Counting the levels of a sum of two powers

In the continuum in three dimensions, H = −∇² + V(r) (ħ = 1, mass ½), with V(r) = r^(3/2) + 15√r. For E = 40, 35 and 29, limit the number N(ℓ) of levels below E with angular momentum ℓ, and the total Σ(2ℓ + 1)N(ℓ).

Limits and their constants are rounded outwards to the digits shown (lower ones down, upper ones up), before being turned into whole counts. The tables' limits and the percentages come from the printed numbers.

In t = ln r, N(ℓ) counts the levels of −d²/dt² − q below −λ², where λ = ℓ + ½ and q = r²(E − V). At E = 40, q = 40r² − 15r^(5/2) − r^(7/2), which peaks at r ≈ 2.8 and vanishes at 4.30. As q ≤ 80.14 ≤ 9.5², only ℓ ≤ 8 can count (Hardy). Each nodal interval needs its own share of ∫q₊^p dt, where q₊ = max(q, 0) (Bargmann for p = 1, otherwise Glaser–Martin–Grosse–Thirring):
∫q₊ dt ≈ 92.645, times 1/2, gives N ≤ 46.33/λ
∫q₊² dt ≈ 5004.9, times 3/16, gives N ≤ 938.5/λ³
∫q₊⁴ dt ≈ 2.2164×10⁷, times 945/8192, gives N ≤ 2557000/λ⁷
∫√q₊ dt ≈ 15.940, times 2/π, gives N ≤ 10.15, as V is monotonic (Calogero–Cohn)
Solvable wells in t, with y ∝ r^b, give both limits. Morse's c + A(2y − y²) has ⌈(√A − √(λ² − c))/|b| − ½⌉ levels. A negative count means none. Interval arithmetic proves:
(a) Aimed at ℓ = 0, y = (r/2.8)² allows q ≥ −0.03 + 80(2y − y²), so N ≥ ⌈3.972 − √(λ² + 0.03)/2⌉.
(b) Aimed at ℓ = 0, y = (r/2.8)^(3/2) allows q ≤ 82(2y − y²), so N ≤ ⌈5.537 − 2λ/3⌉.
The table has the three integral limits that depend on λ, which are to be rounded down, and the lettered ones, which are to be rounded up. Then come the range that all the limits prove, Calogero and Cohn's included, and the true N from a validated node count.
ℓ | p=1 | p=2 | p=4 | (a) | (b) | proved | N
0 | 92.7 | 7510 | 328000000 | 3.70 | 5.21 | 4–6 | 5
1 | 30.9 | 279 | 150000 | 3.21 | 4.54 | 4–5 | 4
2 | 18.6 | 60.1 | 4190 | 2.71 | 3.88 | 3–4 | 4
3 | 13.3 | 21.9 | 398 | 2.21 | 3.21 | 3–4 | 3
4 | 10.3 | 10.3 | 68.5 | 1.72 | 2.54 | 2–3 | 3
5 | 8.43 | 5.65 | 16.8 | 1.22 | 1.88 | 2 | 2
6 | 7.13 | 3.42 | 5.22 | 0.72 | 1.21 | 1–2 | 1
7 | 6.18 | 2.23 | 1.92 | 0.22 | 0.54 | 1 | 1
8 | 5.46 | 1.53 | 0.80 | −0.28 | −0.12 | 0 | 0
The total, 135, is bracketed by 4 + 12 + 15 + 21 + 18 + 22 + 13 + 15 = 120 and 6 + 15 + 20 + 28 + 27 + 22 + 26 + 15 = 159. For ℓ ≤ 8, Bargmann alone allows 807, and all the integrals 359. Numerically, as λ rises from ½, N drops at λ ≈ 1.10, 2.91, 4.67, 6.40 and 8.10. These have Σλ ≈ 23.18 and Σλ³ ≈ 921.4, which are 50% and 98% of their Lieb–Thirring limits, 46.33 and 938.5.

At E = 35, q = 35r² − 15r^(5/2) − r^(7/2), which peaks at r ≈ 2.3 and vanishes at 3.56. As q ≤ 46.41 ≤ 7.5², only ℓ ≤ 6 can count. The integrals are about 53.991, 1690.0, 2510600 and 12.196, so N ≤ 26.996/λ, 316.9/λ³, 289700/λ⁷ and 7.77.
(a) Aimed at ℓ = 0, y = (r/2.4)² allows q ≥ 46(2y − y²), so N ≥ ⌈2.891 − λ/2⌉.
(b) Aimed at ℓ = 0, y = (r/2.3)^(3/2) allows q ≤ 47(2y − y²), so N ≤ ⌈4.071 − 2λ/3⌉.
ℓ | p=1 | p=2 | p=4 | (a) | (b) | proved | N
0 | 53.992 | 2540 | 37100000 | 2.64 | 3.74 | 3–4 | 4
1 | 17.998 | 93.9 | 17000 | 2.14 | 3.08 | 3–4 | 3
2 | 10.8 | 20.3 | 475 | 1.64 | 2.41 | 2–3 | 3
3 | 7.72 | 7.40 | 45.1 | 1.14 | 1.74 | 2 | 2
4 | 5.9992 | 3.48 | 7.76 | 0.64 | 1.08 | 1–2 | 1
5 | 4.91 | 1.91 | 1.91 | 0.14 | 0.41 | 1 | 1
6 | 4.16 | 1.16 | 0.60 | −0.36 | −0.26 | 0 | 0
The total, 62, is bracketed by 3 + 9 + 10 + 14 + 9 + 11 = 56 and 4 + 12 + 15 + 14 + 18 + 11 = 74.

At E = 29, q = 29r² − 15r^(5/2) − r^(7/2), which peaks at r ≈ 1.8 and vanishes at 2.69. As q ≤ 20.96 ≤ 5.5², only ℓ ≤ 4 can count. The integrals are about 24.593, 347.95, 105460 and 8.2557, so N ≤ 12.30/λ, 65.25/λ³, 12170/λ⁷ and 5.26.
(a) Aimed at ℓ = 0, y = (r/1.8)² allows q ≥ 20(2y − y²), so N ≥ ⌈1.736 − λ/2⌉.
(b) Aimed at ℓ = 0, y = (r/1.8)^(3/2) allows q ≤ 0.05 + 21(2y − y²), so N ≤ ⌈2.556 − 2√(λ² − 0.05)/3⌉.
ℓ | p=1 | p=2 | p=4 | (a) | (b) | proved | N
0 | 24.6 | 522 | 1560000 | 1.48 | 2.26 | 2–3 | 2
1 | 8.20 | 19.4 | 713 | 0.98 | 1.57 | 1–2 | 2
2 | 4.92 | 4.18 | 19.94 | 0.48 | 0.90 | 1 | 1
3 | 3.52 | 1.53 | 1.90 | −0.02 | 0.23 | 0–1 | 1
4 | 2.74 | 0.72 | 0.33 | −0.52 | −0.44 | 0 | 0
The total, 20, is bracketed by 2 + 3 + 5 = 10 and 3 + 6 + 5 + 7 = 21.